Ground-state bootstrap of a triangle of quartic oscillators with a tail

On the whole of ℝ⁴, with ħ = 1, H = ½(p_x² + p_y² + p_z² + p_w²) + V and
  V = (x² + y² + z² + w²) + 0.25(x⁴ + y⁴ + z⁴ + w⁴) + 0.25[(x − y)⁴ + (x − z)⁴ + (y − z)⁴ + (z − w)⁴].
Bound the ground energy E₀ on both sides.

Bounds, including derived ones, are rounded outwards (lower ones down, upper ones up). Widths, growth factors and percentages come from the printed numbers, and keep two significant digits.

Expanded, V = 0.75x⁴ − x³y − x³z + 1.5x²y² + 1.5x²z² − xy³ − xz³ + 0.75y⁴ − y³z + 1.5y²z² − yz³ + z⁴ − z³w + 1.5z²w² − zw³ + 0.5w⁴ + x² + y² + z² + w². The ground state is invariant under (x, y, z, w) → (−x, −y, −z, −w) and (x, y) → (y, x). The partial derivatives of V are
  V_x = 3x³ − 3x²y − 3x²z + 3xy² + 3xz² − y³ − z³ + 2x
  V_y = −x³ + 3x²y − 3xy² + 3y³ − 3y²z + 3yz² − z³ + 2y
  V_z = −x³ + 3x²z − 3xz² − y³ + 3y²z − 3yz² + 4z³ − 3z²w + 3zw² − w³ + 2z
  V_w = −z³ + 3z²w − 3zw² + 2w³ + 2w
Stationarity, ⟨[H, O]⟩ = 0, gives
  O = xp_x: ⟨p_x²⟩ = 3⟨x⁴⟩ − 3⟨x³y⟩ − 3⟨x³z⟩ + 3⟨x²y²⟩ + 3⟨x²z²⟩ − ⟨xy³⟩ − ⟨xz³⟩ + 2⟨x²⟩
  O = zp_z: ⟨p_z²⟩ = −⟨x³z⟩ + 3⟨x²z²⟩ − 3⟨xz³⟩ − ⟨y³z⟩ + 3⟨y²z²⟩ − 3⟨yz³⟩ + 4⟨z⁴⟩ − 3⟨z³w⟩ + 3⟨z²w²⟩ − ⟨zw³⟩ + 2⟨z²⟩
  O = wp_w: ⟨p_w²⟩ = −⟨z³w⟩ + 3⟨z²w²⟩ − 3⟨zw³⟩ + 2⟨w⁴⟩ + 2⟨w²⟩
  O = xp_z − zp_x: −⟨x⁴⟩ + 3⟨x²yz⟩ − ⟨xy³⟩ − 3⟨xyz²⟩ + ⟨xz³⟩ − 3⟨xz²w⟩ + 3⟨xzw²⟩ − ⟨xw³⟩ + ⟨y³z⟩ + ⟨z⁴⟩ = 0
  O = xp_w − wp_x: −3⟨x³w⟩ + 3⟨x²yw⟩ + 3⟨x²zw⟩ − 3⟨xy²w⟩ − ⟨xz³⟩ − 3⟨xzw²⟩ + 2⟨xw³⟩ + ⟨y³w⟩ + ⟨z³w⟩ = 0
  O = yp_z − zp_y: −⟨x³y⟩ + ⟨x³z⟩ + 3⟨xy²z⟩ − 3⟨xyz²⟩ − ⟨y⁴⟩ + ⟨yz³⟩ − 3⟨yz²w⟩ + 3⟨yzw²⟩ − ⟨yw³⟩ + ⟨z⁴⟩ = 0
So E₀ = ⟨ε⟩, with ε = 2.25x⁴ − 3x³y − 3x³z + 4.5x²y² + 4.5x²z² − 3xy³ − 3xz³ + 2.25y⁴ − 3y³z + 4.5y²z² − 3yz³ + 3z⁴ − 3z³w + 4.5z²w² − 3zw³ + 1.5w⁴ + 2x² + 2y² + 2z² + 2w².

Every state has ⟨O†O⟩ ≥ 0, and the ground state also has ⟨O†[H, O]⟩ ≥ 0, as O cannot lower its energy. For O = ∂_x + W, with a polynomial W, these are ⟨P⟩ ≥ 0 and ⟨N⟩ ≥ 0, where
  P = xV_x + W² − W_x, N = ½V_xx − 2WV_x + 0.5|∇W|², and likewise in the other variables.

From below:
  O = ∂_x + 1.9x − 0.2y − 0.2z: P₁ = 3x⁴ − 3x³y − 3x³z + 3x²y² + 3x²z² − xy³ − xz³ + 5.61x² − 0.76xy − 0.76xz + 0.04y² + 0.08yz + 0.04z² − 1.9
  O = ∂_y − 0.2x + 1.9y − 0.2z: P₂ = −x³y + 3x²y² − 3xy³ + 3y⁴ − 3y³z + 3y²z² − yz³ + 0.04x² − 0.76xy + 0.08xz + 5.61y² − 0.76yz + 0.04z² − 1.9
  O = ∂_z − 0.2x − 0.2y + 2.1z − 0.1w: P₃ = −x³z + 3x²z² − 3xz³ − y³z + 3y²z² − 3yz³ + 4z⁴ − 3z³w + 3z²w² − zw³ + 0.04x² + 0.08xy − 0.84xz + 0.04xw + 0.04y² − 0.84yz + 0.04yw + 6.41z² − 0.42zw + 0.01w² − 2.1
  O = ∂_w − 0.1z + 1.7w: P₄ = −z³w + 3z²w² − 3zw³ + 2w⁴ + 0.01z² − 0.34zw + 4.89w² − 1.7
  ε − 0.5P₁ − 0.5P₂ − 0.5P₃ − 0.5P₄ = 0.75x⁴ − x³y − x³z + 1.5x²y² + 1.5x²z² − xy³ − xz³ + 0.75y⁴ − y³z + 1.5y²z² − yz³ + z⁴ − z³w + 1.5z²w² − zw³ + 0.5w⁴ − 0.845x² + 0.72xy + 0.76xz − 0.02xw − 0.845y² + 0.76yz − 0.02yw − 1.25z² + 0.38zw − 0.45w² + 3.8
This is 3.33 plus a sum of squares, whose exact Gram matrix has size 11.
Hence E₀ ≥ 3.33.

From above:
  O = ∂_x + 2.5x − 0.1y − 0.1z: N₅ = −15x⁴ + 15.6x³y + 15.6x³z − 15.6x²y² − 1.2x²yz − 15.6x²z² + 5.6xy³ + 0.6xy²z + 0.6xyz² + 5.6xz³ − 0.2y⁴ − 0.2y³z − 0.2yz³ − 0.2z⁴ − 5.5x² − 2.6xy − 2.6xz + 1.5y² + 1.5z² + 4.135
  O = ∂_y − 0.1x + 2.5y − 0.1z: N₆ = −0.2x⁴ + 5.6x³y − 0.2x³z − 15.6x²y² + 0.6x²yz + 15.6xy³ − 1.2xy²z + 0.6xyz² − 0.2xz³ − 15y⁴ + 15.6y³z − 15.6y²z² + 5.6yz³ − 0.2z⁴ + 1.5x² − 2.6xy − 5.5y² − 2.6yz + 1.5z² + 4.135
  O = ∂_z − 0.1x − 0.1y + 2.8z − 0.2w: N₇ = −0.2x⁴ − 0.2x³y + 6.2x³z − 0.4x³w + 0.6x²yz − 17.4x²z² + 1.2x²zw − 0.2xy³ + 0.6xy²z − 1.2xyz² + 17.6xz³ − 1.8xz²w + 0.6xzw² − 0.2xw³ − 0.2y⁴ + 6.2y³z − 0.4y³w − 17.4y²z² + 1.2y²zw + 17.6yz³ − 1.8yz²w + 0.6yzw² − 0.2yw³ − 22.4z⁴ + 18.4z³w − 18z²w² + 6.8zw³ − 0.4w⁴ + 1.5x² − 2.6xz + 1.5y² − 2.6yz − 5.2z² − 2.2zw + 1.5w² + 4.95
  O = ∂_w − 0.2z + 2.2w: N₈ = −0.4z⁴ + 5.6z³w − 14.4z²w² + 14zw³ − 8.8w⁴ + 1.5z² − 2.2zw − 5.8w² + 3.44
  −ε − 0.22N₅ − 0.22N₆ − 0.2N₇ − 0.27N₈ = 1.134x⁴ − 1.624x³y − 1.628x³z + 0.08x³w + 2.364x²y² + 0.012x²yz + 2.412x²z² − 0.24x²zw − 1.624xy³ + 0.012xy²z − 0.024xyz² − 1.708xz³ + 0.36xz²w − 0.12xzw² + 0.04xw³ + 1.134y⁴ − 1.628y³z + 0.08y³w + 2.412y²z² − 0.24y²zw − 1.708yz³ + 0.36yz²w − 0.12yzw² + 0.04yw³ + 1.676z⁴ − 2.192z³w + 2.988z²w² − 2.14zw³ + 0.956w⁴ − 1.42x² + 1.144xy + 1.092xz − 1.42y² + 1.092yz − 2.025z² + 1.034zw − 0.734w² − 3.7382
This is −4.52 plus a sum of squares, whose exact Gram matrix has size 11.
Hence E₀ ≤ 4.52.

Give weight 1 to x, y, z and w and weight 2 to each momentum. Both conditions, for all O up to a total weight, and stationarity, for products of two such O, form a semidefinite program in the moments. Its least and greatest ⟨H⟩ bound E₀, and its duals are checked exactly. The width between the bounds is relative to the zero-point energy, E₀ − min V ≈ 3.77.

constraints | free moments | lower | upper | width | seconds
⟨V⟩ with position moments only | 29 | 0 | none | — | 0.04
weight 2, without ⟨O†[H, O]⟩ ≥ 0 | 26 | 3.40 | none | — | 0.06
weight 2 (19 operators) | 26 | 3.40 | 4.33 | 0.25 | 0.1
weight 3 (55 operators) | 88 | 3.7715 | 3.801 | 0.0078 | 0.8
weight 4 (140 operators) | 228 | 3.7731894 | 3.77341 | 5.9×10⁻⁵ | 17

Trial states give E₀ ≤ 3.852 (Hartree product) and E₀ ≤ 3.7731953 (15 oscillator states a variable). The bootstrap's upper bound passes the first at weight 3.

With constraints left out at weight 3, each bound's distance from the opposite end of the best interval, [3.7731894, 3.7731953], grows by the factor in brackets:

restriction | lower | upper
momenta appear in no product | 3.7664 (×4.0) | 4.26 (×18)
⟨O†O⟩ only without momenta | 2.11 (×980) | 4.29 (×19)
⟨O†[H, O]⟩ ≥ 0 only to weight 2, stationarity kept | 3.40 (×220) | 4.33 (×20)
⟨O†O⟩ only to weight 2 | 3.40 (×220) | 4.33 (×20)
no O of weight 3 acts on w | 3.704 (×41) | 3.92 (×5.3)

The same constraints bound other means. The further columns are uncertified.

mean of | certified at weight 3 | a loose optimum at weight 2, without ⟨O†[H, O]⟩ ≥ 0 | Hartree product state
x² | [0.2336, 0.2371] | 0.2661 | 0.22
z² | [0.2143, 0.2181] | 0.25 | 0.20
w² | [0.2568, 0.2606] | 0.29 | 0.25
xy | [0.0317, 0.0352] | 0.028 | 0 within 10⁻⁴
zw | [0.0289, 0.0321] | 0.020 | 0 within 10⁻⁴
yw | [0.0056, 0.0076] | 0.0032 | 0 within 10⁻⁴
x⁴ | [0.1602, 0.1655] | 0.08534 | 0.14
p_x² | [1.098, 1.111] | 0.96 | 1.14

The loose optimum has ⟨x⁴⟩/⟨x²⟩² = 1.21, while the true ratio is in [2.84, 3.04]. The covariance of x and y is in [0.0317, 0.0352], so they are correlated. A Gaussian with variances 0.22, 0.22, 0.2 and 0.25 gives E₀ ≤ 3.8626, above the best upper bound by 2.4% of the zero-point energy.